An off-centre donor in a parabolic dot and a magnetic field

The confinement has ω_x = 0.1, ω_y = 0.1 and ω_z = 0.1, and B = 1 lies along z. In effective atomic units and without spin, H = ½(p + A)² + 0.005x² + 0.005y² + 0.005(z − 0.5)² − 1/r, with A = (−½y, ½x, 0). Enclose E, the lowest level with L_z = m = 0, in the 3D continuum.

Bounds, including intermediate ones, are rounded outwards (lower ones down, upper ones up). Gaps and percentages come from the printed numbers.

In this sector H = H₀ − 1/r with H₀ = ½p² + 0.13ρ² + 0.005z² − 0.005z + 0.00125, where ρ² = x² + y². Its transverse frequency is 0.5099. Its spectrum in the sector starts at E₀ = 0.5099 + 0.5·0.1 ≈ 0.5599.

Dropping the harmonic terms leaves the Coulomb level n = 1, so E ≥ −1/2. By the diamagnetic inequality, 0.455(p + A)² − 1/r ≥ −0.5/0.91. The rest of H is at least 0.0690, so E ≥ −0.4805. Giving 0.42p² to the attraction puts its level n = 1 at −0.5/0.84. Then H₀ − 0.42p² starts at 0.5599·√0.16 ≥ 0.2239. Together, E ≥ −0.3714. From above, the trial function e^(−λr) with nℓ = 1s has ⟨H⟩ = 0.5λ² − λ + 0.00125 + 0.265/λ², and λ = 1.3 gives E ≤ −0.2969.

To prove E ≥ ε, show that H − ε has no negative eigenvalue. For a share t of the kinetic energy, write H − ε = [t(p² + λ²)/2 − 1/r] + W. The bracket is diagonal in the Sturmians, which are Coulomb functions with the common exponent λ and ⟨1/r⟩ = 1. Its entries are tλn − 1, with n = radial nodes + ℓ + 1, so only the first few are negative. If W ≥ 0, then W ≥ WP(PWP)⁻¹PW for any projector P (Aronszajn), and with P on a few Sturmians that leaves a finite matrix. For one function φ, with w = ⟨s, Wφ⟩ on each Sturmian s, the determinant changes sign, so that one negative eigenvalue is lifted, if ⟨φ, Wφ⟩ + Σw²/(tλn − 1) < 0. Sturmians left out of a table have w = 0.

Take t = 0.603, λ = 1.5 and ε = −0.3272. Then H₀ − 0.3015p² starts at 0.55990·√0.397 ≥ 0.35278. That is at least ε + tλ²/2 = 0.351175, so W ≥ 0. For the single Sturmian φ with nℓ = 1s,
  Wφ = [0.5955/r − 0.79655 + 0.13ρ² + 0.005z² − 0.005z]φ.
The table has each operator's element between s and φ at λ = 1. By scaling, w is their sum with the weights −0.79655/1.5 ≈ −0.531033, 0.13/1.5³ ≈ 0.0385185, 0.005/1.5³ ≈ 0.00148148 and −0.005/1.5² ≈ −0.00222222, plus 0.5955 for s = φ.
s (nℓ) | overlap | ρ² | z² | z | w | tλn − 1 | w²/(tλn − 1)
1s | 1 | 2 | 1 | 0 | 0.14299 | −0.0955 | −0.21410
2s | −√2/2 | −3√2 | −3√2/2 | 0 | 0.20893 | 0.809 | 0.053958
2p | 0 | 0 | 0 | √2 | −0.0031427 | 0.809 | 1.22e-5
3s | 0 | 2√3 | √3 | 0 | 0.13600 | 1.7135 | 0.010794
3p | 0 | 0 | 0 | −√2/2 | 0.0015713 | 1.7135 | 1.44e-6
3d | 0 | −√6 | √6 | 0 | −0.090722 | 1.7135 | 0.0048033
4s | 0 | −1 | −1/2 | 0 | −0.039259 | 2.618 | 5.89e-4
4d | 0 | 1 | −1 | 0 | 0.037037 | 2.618 | 5.24e-4
The last column and ⟨φ, Wφ⟩ = 0.14299 add up to −4.3e-4 < 0. That lifts the bracket's only negative entry, so E ≥ −0.3272.

A mixture φ = Σ c·s does better, at t = 0.6, λ = 1.5 and ε = −0.323. Then H₀ − 0.3p² starts at 0.55990·√0.4 ≥ 0.35411. That covers ε + tλ²/2 = 0.352. With ⟨X⟩ for ⟨s, Xφ⟩ at λ = 1.5,
  w = ⟨s, Wφ⟩ = 0.6·n·c − 0.80075⟨1⟩ + 0.13⟨ρ²⟩ + 0.005⟨z²⟩ − 0.005⟨z⟩.
s (nℓ) | c | ⟨1⟩ | ⟨ρ²⟩ | ⟨z²⟩ | ⟨z⟩ | w | tλn − 1 | w²/(tλn − 1)
1s | 20 | 14.276 | 13.340 | 6.6698 | 0 | 2.336 | −0.1 | −54.57
2s | −2 | −11.278 | −27.632 | −13.816 | 0 | 2.970 | 0.8 | 11.03
2p | 0 | 0 | 0 | 0 | 14.15 | −0.07075 | 0.8 | 0.0063
3s | −1 | −0.3670 | 18.51 | 9.255 | 0 | 0.9465 | 1.7 | 0.5270
3p | 0 | 0 | 0 | 0 | −6.575 | 0.03288 | 1.7 | 6.4e-4
3d | 0 | 0 | −15.46 | 15.46 | 0 | −1.933 | 1.7 | 2.198
4s | 0 | 1.1547 | 2.4408 | 1.2204 | 0 | −0.6012 | 2.6 | 0.14
4p | 0 | 0 | 0 | 0 | −2.037 | 0.01019 | 2.6 | 4.0e-5
4d | 0 | 0 | 3.256 | −3.256 | 0 | 0.4070 | 2.6 | 0.064
5s | 0 | 0 | −7.3065 | −3.6532 | 0 | −0.9681 | 3.5 | 0.27
5p | 0 | 0 | 0 | 0 | 1.217 | −0.006085 | 3.5 | 1.1e-5
5d | 0 | 0 | 4.193 | −4.193 | 0 | 0.5241 | 3.5 | 0.078
6s | 0 | 0 | 2.095 | 1.048 | 0 | 0.2776 | 4.4 | 0.018
6d | 0 | 0 | −1.568 | 1.568 | 0 | −0.1960 | 4.4 | 0.0087
Here Σ cw = 39.83 and the last column sums to −40.23. Their total is negative, so E ≥ −0.323.

Now P takes all Sturmians with n ≤ N. The upper bound is Rayleigh–Ritz's in the same shells, with its own λ, and both are checked in interval arithmetic.
N | functions | λ | t | lower | upper | gap/binding | seconds, given λ
1 | 1 | 1.4 | 0.663 | −0.3256 | −0.296 | 0.034 | 0.01
2 | 3 | 1.9 | 0.416 | −0.3237 | −0.3115 | 0.014 | 0.01
3 | 6 | 1.5 | 0.6 | −0.32146 | −0.3198 | 0.0019 | 0.01
5 | 15 | 1.5 | 0.6 | −0.321051 | −0.320916 | 1.5e-4 | 0.01
7 | 28 | 2 | 0.3807 | −0.3209814 | −0.3209665 | 1.7e-5 | 0.02
10 | 55 | 2.5 | 0.2571 | −0.32097245 | −0.32097228 | 1.9e-7 | 0.04
With E₀ ≈ 0.559901951, the binding energy obeys 0.88087423 ≤ E₀ − E ≤ 0.88087441, and relative gaps use its lower end. The earlier lower bounds fall short of the best upper one by 20% (free atom), 18% (diamagnetic inequality), 5.7% (shared kinetic energy), 0.71% (one-function projection) and 0.23% (mixture). For a host like CdTe (mass 0.1, permittivity 10) the energy unit is 27.2 meV, so this level lies about 24.0 meV below E₀ at 23.5 T.

Perturbation theory from −1/2 adds 0.26625 at first order, and −0.2516 (ℓ = 0), −5.625e-5 (ℓ = 1) and −5/96 (ℓ = 2) at second order. Its total, −0.537, is below the best lower bound by 25% of the binding energy.

Keeping only the lowest angular momenta, at N = 7 and the same λ, with t searched afresh:
max ℓ | its weight in ψ at N = 10 (uncertified) | lower | upper
0 | 0.99378 | −0.3221 | −0.3141
1 | 4.2e-5 | −0.3221 | −0.3141
2 | 0.00606 | −0.321003 | −0.32076
3 | 1.7e-6 | −0.321003 | −0.32077
4 | 1.1e-4 | −0.3209817 | −0.320959

The best Ritz function's moments (uncertified), with the first trial's in brackets, are ⟨1/r⟩ ≈ 1.21 (1.30), ⟨ρ²⟩ ≈ 1.06 (1.18), ⟨z²⟩ ≈ 0.719 (0.592) and ⟨z⟩ ≈ 0.0111 (0).

Varying the offset, which leaves E₀ the same:
offset | binding at least | at most
0.05 | 0.88207 | 0.88210
0.3 | 0.88165 | 0.88167
0.5 | 0.88087 | 0.88088
0.65 | 0.88002 | 0.88005

The sector's lowest level of H + gz is concave in g, and its slope is the mean ⟨z⟩. So the chords between lower bounds at ±g and E ≤ −0.32097228 enclose that mean.
g | lower at g | lower at −g | mean ≥ | ≤
0.002 | −0.32095472 | −0.32099913 | 0.0087 | 0.0135
0.0001 | −0.32097137 | −0.32097364 | 0.0091 | 0.0136
0.00002 | −0.32097225 | −0.32097274 | 0.001 | 0.023